Single positivity conditions for spinless fermions on a graph of six sites and eight bonds

The c are fermion operators, and n = c†c. There are N particles. Enclose the lowest eigenvalue E₀ of
  (a) H = 4n₁n₂ + 3n₂n₃ + 3n₂n₄ + 4n₂n₅ + 4n₃n₄ + 3n₃n₅ + 3n₄n₅ + 4n₅n₆ + (c†₁c₂ − c†₂c₃ − c†₂c₄ + c†₂c₅ − c†₃c₄ − c†₃c₅ − c†₄c₅ + c†₅c₆ + h.c.); N = 2
  (b) H = 2n₁n₂ + 2n₂n₃ + 2n₂n₄ + 2n₂n₅ + 2n₃n₄ + 2n₃n₅ + 2n₄n₅ + 2n₅n₆ − (c†₁c₂ + c†₂c₃ + c†₂c₄ + c†₂c₅ + c†₃c₄ + c†₃c₅ + c†₄c₅ + c†₅c₆ + h.c.); N = 3

Bounds are rounded outwards (lower ones down, upper ones up). Percentages come from the rounded numbers as printed.

(a) H is unchanged by complex conjugation and the site permutations (3 4) and (1 6)(2 5). Average the ground state over the group that these generate, and write ≃ between operators that then have equal means. Then H ≃ 4c†₁c₂ − 8c†₂c₃ + 2c†₂c₅ − 2c†₃c₄ + 8n₁n₂ + 12n₂n₃ + 4n₂n₅ + 4n₃n₄. The aim is to write this as a constant plus positive multiples of operators P with ⟨P⟩ ≥ 0. Below, |A|² is A†A. The standard conditions D, Q and G are A†A for A made of cc, c†c† and c†c, while T1 and T2 are A†A + AA† for ccc and c†cc.

With inequalities on single sites and bonds, the operators are
  P₁ = 2 − Σn ≃ 2 − 2n₁ − 2n₂ − 2n₃ (mean 0)
  P₂ = n₁n₂ (D)
  P₃ = |3n₁(1 − n₂) + c†₁c₂|² = 9n₁ + n₂ − 10n₁n₂ + (3c†₁c₂ + h.c.) ≃ 9n₁ + n₂ + 6c†₁c₂ − 10n₁n₂
  P₄ = n₂n₃ (D)
  P₅ = |n₂(1 − n₃) − c†₂c₃|² = n₂ + n₃ − 2n₂n₃ − (c†₂c₃ + h.c.) ≃ n₂ + n₃ − 2c†₂c₃ − 2n₂n₃
  P₆ = n₂n₅ (D)
  P₇ = (1 − n₂)(1 − n₅) = 1 − n₂ − n₅ + n₂n₅ ≃ 1 − 2n₂ + n₂n₅ (Q)
  P₈ = |n₂(1 − n₅) + c†₂c₅|² = n₂ + n₅ − 2n₂n₅ + (c†₂c₅ + h.c.) ≃ 2n₂ + 2c†₂c₅ − 2n₂n₅
  P₉ = n₃n₄ (D)
  P₁₀ = |n₃(1 − n₄) − c†₃c₄|² = n₃ + n₄ − 2n₃n₄ − (c†₃c₄ + h.c.) ≃ 2n₃ − 2c†₃c₄ − 2n₃n₄
Then 3H ≃ 9P₁ + 44P₂ + 2P₃ + 60P₄ + 12P₅ + 17P₆ + P₇ + 3P₈ + 18P₉ + 3P₁₀ − 19, so E₀ ≥ −19/3 ≥ −6.3334.

Allowing triangles and tetrahedra too, the new operators are
  P₁₁ = |n₁(1 − n₂) + 2c†₁c₂|² = n₁ + 4n₂ − 5n₁n₂ + (2c†₁c₂ + h.c.) ≃ n₁ + 4n₂ + 4c†₁c₂ − 5n₁n₂
  P₁₂ = |c₂ − c₃ − c₄ + c₅|² = n₂ + n₃ + n₄ + n₅ − (c†₂c₃ + c†₂c₄ − c†₂c₅ − c†₃c₄ + c†₃c₅ + c†₄c₅ + h.c.) ≃ 2n₂ + 2n₃ − 8c†₂c₃ + 2c†₂c₅ + 2c†₃c₄
  P₁₃ = (n₂ + n₃ + n₄ + n₅ − 1)(n₂ + n₃ + n₄ + n₅ − 2) = 2 − 2n₂ − 2n₃ − 2n₄ − 2n₅ + 2n₂n₃ + 2n₂n₄ + 2n₂n₅ + 2n₃n₄ + 2n₃n₅ + 2n₄n₅ ≃ 2 − 4n₂ − 4n₃ + 8n₂n₃ + 2n₂n₅ + 2n₃n₄ (consecutive integers)
Then 4H ≃ 2P₁ + 52P₂ + 8P₄ + 6P₆ + 22P₉ + 8P₁₀ + 4P₁₁ + 4P₁₂ + 5P₁₃ − 14, so E₀ ≥ −7/2 = −3.5.

For an upper bound, take the state (unnormalized; a ket lists its sites' occupations, and its own creation operators stand in the order of those sites):
  5|101000⟩ + 5|100100⟩ + 6|100010⟩ − 4|100001⟩ − 2|011000⟩ − 2|010100⟩ − 3|010010⟩ + 6|010001⟩ − 2|001010⟩ + 5|001001⟩ − 2|000110⟩ + 5|000101⟩ on sites 1, 2, 3, 4, 5 and 6, with ⟨c†₁c₂⟩ = ⟨c†₅c₆⟩ = −62/213, ⟨c†₂c₃⟩ = ⟨c†₂c₄⟩ = ⟨c†₃c₅⟩ = ⟨c†₄c₅⟩ = 12/71, ⟨c†₂c₅⟩ = −8/213, ⟨c†₃c₄⟩ = 58/213, ⟨n₁n₂⟩ = ⟨n₃n₄⟩ = ⟨n₅n₆⟩ = 0, ⟨n₂n₃⟩ = ⟨n₂n₄⟩ = ⟨n₃n₅⟩ = ⟨n₄n₅⟩ = 4/213, ⟨n₂n₅⟩ = 3/71
This gives 4·(−62/213) − 8·(12/71) + 2·(−8/213) − 2·(58/213) = −668/213 from the hopping and 12·(4/213) + 4·(3/71) = 28/71 from the interaction. So ⟨H⟩ = −584/213 ≤ −2.7417.

Hence −3.5 ≤ E₀ ≤ −2.7417, a gap of 24% of the energy that the trial state gains by hopping (3.136). Numerically (uncertified) E₀ ≈ −2.7668, so the lower bound has 97% of the slack.

(b) Average as before. Then H ≃ −4c†₁c₂ − 8c†₂c₃ − 2c†₂c₅ − 2c†₃c₄ + 4n₁n₂ + 8n₂n₃ + 2n₂n₅ + 2n₃n₄.

With inequalities on single sites and bonds, the operators are
  P₁ = n₁n₂ (D)
  P₂ = (1 − n₁)(1 − n₂) = 1 − n₁ − n₂ + n₁n₂ (Q)
  P₃ = |n₁(1 − n₂) − c†₁c₂|² = n₁ + n₂ − 2n₁n₂ − (c†₁c₂ + h.c.) ≃ n₁ + n₂ − 2c†₁c₂ − 2n₁n₂
  P₄ = n₂n₃ (D)
  P₅ = (1 − n₂)(1 − n₃) = 1 − n₂ − n₃ + n₂n₃ (Q)
  P₆ = |n₂(1 − n₃) − c†₂c₃|² = n₂ + n₃ − 2n₂n₃ − (c†₂c₃ + h.c.) ≃ n₂ + n₃ − 2c†₂c₃ − 2n₂n₃
  P₇ = n₂n₅ (D)
  P₈ = |n₂(1 − n₅) − c†₂c₅|² = n₂ + n₅ − 2n₂n₅ − (c†₂c₅ + h.c.) ≃ 2n₂ − 2c†₂c₅ − 2n₂n₅
  P₉ = n₃n₄ (D)
  P₁₀ = |n₃(1 − n₄) − c†₃c₄|² = n₃ + n₄ − 2n₃n₄ − (c†₃c₄ + h.c.) ≃ 2n₃ − 2c†₃c₄ − 2n₃n₄
Then H ≃ 6P₁ + 2P₂ + 2P₃ + 10P₄ + 6P₅ + 4P₆ + 4P₇ + P₈ + 4P₉ + P₁₀ − 8, so E₀ ≥ −8.

Allowing triangles and tetrahedra too, the new operators are
  P₁₁ = Σn − 3 ≃ −3 + 2n₁ + 2n₂ + 2n₃ (mean 0)
  P₁₂ = |n₁(1 − n₂) − 3c†₁c₂|² = n₁ + 9n₂ − 10n₁n₂ − (3c†₁c₂ + h.c.) ≃ n₁ + 9n₂ − 6c†₁c₂ − 10n₁n₂
  P₁₃ = |c†₂ + c†₃ + c†₄ + c†₅|² = 4 − n₂ − n₃ − n₄ − n₅ − (c†₂c₃ + c†₂c₄ + c†₂c₅ + c†₃c₄ + c†₃c₅ + c†₄c₅ + h.c.) ≃ 4 − 2n₂ − 2n₃ − 8c†₂c₃ − 2c†₂c₅ − 2c†₃c₄
  P₁₄ = |c†₂ + c†₃ + 2c†₄ + c†₅|² = 7 − n₂ − n₃ − 4n₄ − n₅ − (c†₂c₃ + 2c†₂c₄ + c†₂c₅ + 2c†₃c₄ + c†₃c₅ + 2c†₄c₅ + h.c.) ≃ 7 − 2n₂ − 5n₃ − 12c†₂c₃ − 2c†₂c₅ − 4c†₃c₄
  P₁₅ = |c₂ − c₃ − c₄ + 2c₅|² = n₂ + n₃ + n₄ + 4n₅ − (c†₂c₃ + c†₂c₄ − 2c†₂c₅ − c†₃c₄ + 2c†₃c₅ + 2c†₄c₅ + h.c.) ≃ 5n₂ + 2n₃ − 12c†₂c₃ + 4c†₂c₅ + 2c†₃c₄
  P₁₆ = (n₂ + n₃ + n₄ + n₅ − 1)(n₂ + n₃ + n₄ + n₅ − 2) = 2 − 2n₂ − 2n₃ − 2n₄ − 2n₅ + 2n₂n₃ + 2n₂n₄ + 2n₂n₅ + 2n₃n₄ + 2n₃n₅ + 2n₄n₅ ≃ 2 − 4n₂ − 4n₃ + 8n₂n₃ + 2n₂n₅ + 2n₃n₄ (consecutive integers)
Then 75H ≃ 290P₁ + 510P₂ + 24P₇ + 12P₈ + 230P₁₁ + 50P₁₂ + 57P₁₃ + 10P₁₄ + 2P₁₅ + 75P₁₆ − 268, so E₀ ≥ −268/75 ≥ −3.5734.

For an upper bound, take the state:
  |110010⟩ + 4|110001⟩ + 2|101010⟩ + 7|101001⟩ + 2|100110⟩ + 7|100101⟩ + 4|100011⟩ + |011010⟩ + 2|011001⟩ + |010110⟩ + 2|010101⟩ + |010011⟩ on sites 1, 2, 3, 4, 5 and 6, with ⟨c†₁c₂⟩ = ⟨c†₅c₆⟩ = 6/25, ⟨c†₂c₃⟩ = ⟨c†₂c₄⟩ = ⟨c†₃c₅⟩ = ⟨c†₄c₅⟩ = 1/5, ⟨c†₂c₅⟩ = 8/75, ⟨c†₃c₄⟩ = 29/75, ⟨n₁n₂⟩ = ⟨n₅n₆⟩ = 17/150, ⟨n₂n₃⟩ = ⟨n₂n₄⟩ = ⟨n₃n₅⟩ = ⟨n₄n₅⟩ = 1/30, ⟨n₂n₅⟩ = 2/75, ⟨n₃n₄⟩ = 0
This gives −4·(6/25) − 8·(1/5) − 2·(8/75) − 2·(29/75) = −266/75 from the hopping and 4·(17/150) + 8·(1/30) + 2·(2/75) = 58/75 from the interaction. So ⟨H⟩ = −208/75 ≤ −2.7733.

Hence −3.5734 ≤ E₀ ≤ −2.7733, a gap of 23% of the energy that the trial state gains by hopping (3.547). Numerically E₀ ≈ −2.8155, so the lower bound has 95% of the slack.